Classical spins with compass terms on the checkerboard lattice, with J₁, J₂, K₂ and J₂′

The infinite checkerboard lattice consists of the integer points (x, y) with x + y odd, with metric R² = x² + y². Only symmetries that also keep the grid of points with x and y both even count. Each site has a classical unit vector S in three dimensions, and each pair of class 1 has the energy J₁ S·S′, each pair of class 2 has the energy J₂ S·S′ + K₂(n·S)(n·S′) and each pair of class 2′ has the energy J₂′ S·S′. For the separation (x, y) from S to S′, n is the shortest integer vector along (x, y, 0).

class | R² | example | pairs per site
1 | 2 | (1,0) to (0,1) | 2
2 | 4 | (−1,0) to (1,0) | 1
2′ | 4 | (0,1) to (2,1) | 1

Bound the ground-state energy per site, E₀, for (J₁, J₂, K₂, J₂′) = (−1, 3, −2, −1), (1, 3, −3, 2), (−2, 1, −3, 1) and (2, 2, −3, 1).

Decimal bounds are rounded outwards (lower ones down, upper ones up). Gaps come from the printed bounds.

The Luttinger–Tisza method relaxes |S| = 1 on every site to ⟨|S|²⟩ = 1 on average. The energy is then a quadratic form in Fourier modes, so E₀ ≥ min λ(k), where λ is the lowest eigenvalue of Λ = ½ Σ M e^(ik·r), summed over the separations r from one sublattice to another, with M the matrix of a bond S·MS′. Here k·r = ux + vy, and the sublattices are those of (0,1) and (1,0). The nonzero upper entries are
Λ(1x,1x) = Λ(1z,1z) = J₂ cos 2v + J₂′ cos 2u
Λ(1x,2x) = Λ(1y,2y) = Λ(1z,2z) = 2J₁ cos u cos v
Λ(1y,1y) = J₂ cos 2v + K₂ cos 2v + J₂′ cos 2u
Λ(2x,2x) = J₂ cos 2u + K₂ cos 2u + J₂′ cos 2v
Λ(2y,2y) = Λ(2z,2z) = J₂ cos 2u + J₂′ cos 2v

Symmetric points of the zone, with some exact eigenvalues, are:
k₁ = (0°, 0°): J₂ + J₂′ − 2J₁, 2J₁ + J₂ + J₂′, and four more
k₂ = (90°, 0°): J₂′ − J₂ − K₂, J₂ − J₂′ (×2), J₂′ − J₂ (×2), J₂ + K₂ − J₂′
k₃ = (90°, 90°): −J₂ − K₂ − J₂′ (×2), −J₂ − J₂′ (×4)

For (−1, 3, −2, −1), the largest singular value of M is 1 in class 1, 3 in class 2 and 1 in class 2′, so term by term E₀ ≥ −2·1 − 3 − 1 = −6.
In floating point, λ = −1.2361, −4, −2 at the symmetric points. The least found is −4, at k₂. A grid of N steps along each reciprocal period misses at most B(2π/N)²/8, where B sums bounds on Λ's second derivatives in those phases. With B = 7, the grids N = 8, 64, 8192 (refined only where needed, in interval arithmetic) each have the least λ = −4, and so prove E₀ ≥ −4.54, −4.0085, −4.0001.
Coplanar spins with periods (4,0), (0,4), pointing along [0,0,1] at (1,0), (1,2); [1,0,0] at (0,1), (2,1); [0,0,−1] at (3,0), (3,2); [−1,0,0] at (0,3), (2,3), have energies per site, coupling by coupling, of (0, −3, 0, −1) and E = −4. So −4.0001 ≤ E₀ ≤ −4. Relative to the size of the upper bound, the gaps were 50% (terms) and 0.0025% (Luttinger–Tisza, all from the grid and rounding).

For (1, 3, −3, 2), the largest singular value of M is 1 in class 1, 3 in class 2 and 2 in class 2′, so term by term E₀ ≥ −2·1 − 3 − 2 = −7.
Here λ = 1, −2, −5 at the symmetric points. The least found is −5, at k₃. With B = 7, the grids N = 8, 64, 8192 each have the least λ = −5, and so prove E₀ ≥ −5.54, −5.0085, −5.0001.
Collinear spins with periods (2,2), (2,−2), pointing along [0,0,−1] at (1,0), (0,1); [0,0,1] at (3,0), (2,1), have energies (0, −3, 0, −2) and E = −5. So −5.0001 ≤ E₀ ≤ −5. The gaps were 40% (terms) and 0.0020% (Luttinger–Tisza, all from the grid and rounding).

For (−2, 1, −3, 1), the largest singular value of M is 2 in class 1, 2 in class 2 and 1 in class 2′, so term by term E₀ ≥ −2·2 − 2 − 1 = −7.
Here λ = −3.7720, −3, −2 at the symmetric points. The least found is −3.7813, at k = (22°, 0°). With B = 6, the grids N = 8, 64, 8192 each have the least λ = −3.7812, and so prove E₀ ≥ −4.25, −3.7885, −3.7813, in 0.2 s. The eigenvector there would need |S|² = (11/8, 5/8) on the sublattices.
Coplanar spins with periods (2,0), (0,2), pointing along [1644,−1139,0] at (1,0); [1139,−1644,0] at (0,1), have energies (−3.7450, 1, −2.0270, 1) and E ≤ −3.7720. So −3.7813 ≤ E₀ ≤ −3.7720. The gaps were 86% (terms) and 0.25% (Luttinger–Tisza).

For (2, 2, −3, 1), the largest singular value of M is 2 in class 1, 2 in class 2 and 1 in class 2′, so term by term E₀ ≥ −2·2 − 2 − 1 = −7.
Here λ = −2.7720, −2, −3 at the symmetric points. The least found is −3, at k₃. With B = 6, the grids N = 8, 64, 8192 each have the least λ = −3, and so prove E₀ ≥ −3.47, −3.0073, −3.0001, in 0.2 s.
Coplanar spins with periods (2,2), (2,−2), pointing along [0,−1,0] at (1,0); [0,0,1] at (0,1); [0,1,0] at (3,0); [0,0,−1] at (2,1), have energies (0, −2, 0, −1) and E = −3. So −3.0001 ≤ E₀ ≤ −3. The gaps were 133% (terms) and 0.0033% (Luttinger–Tisza, all from the grid and rounding).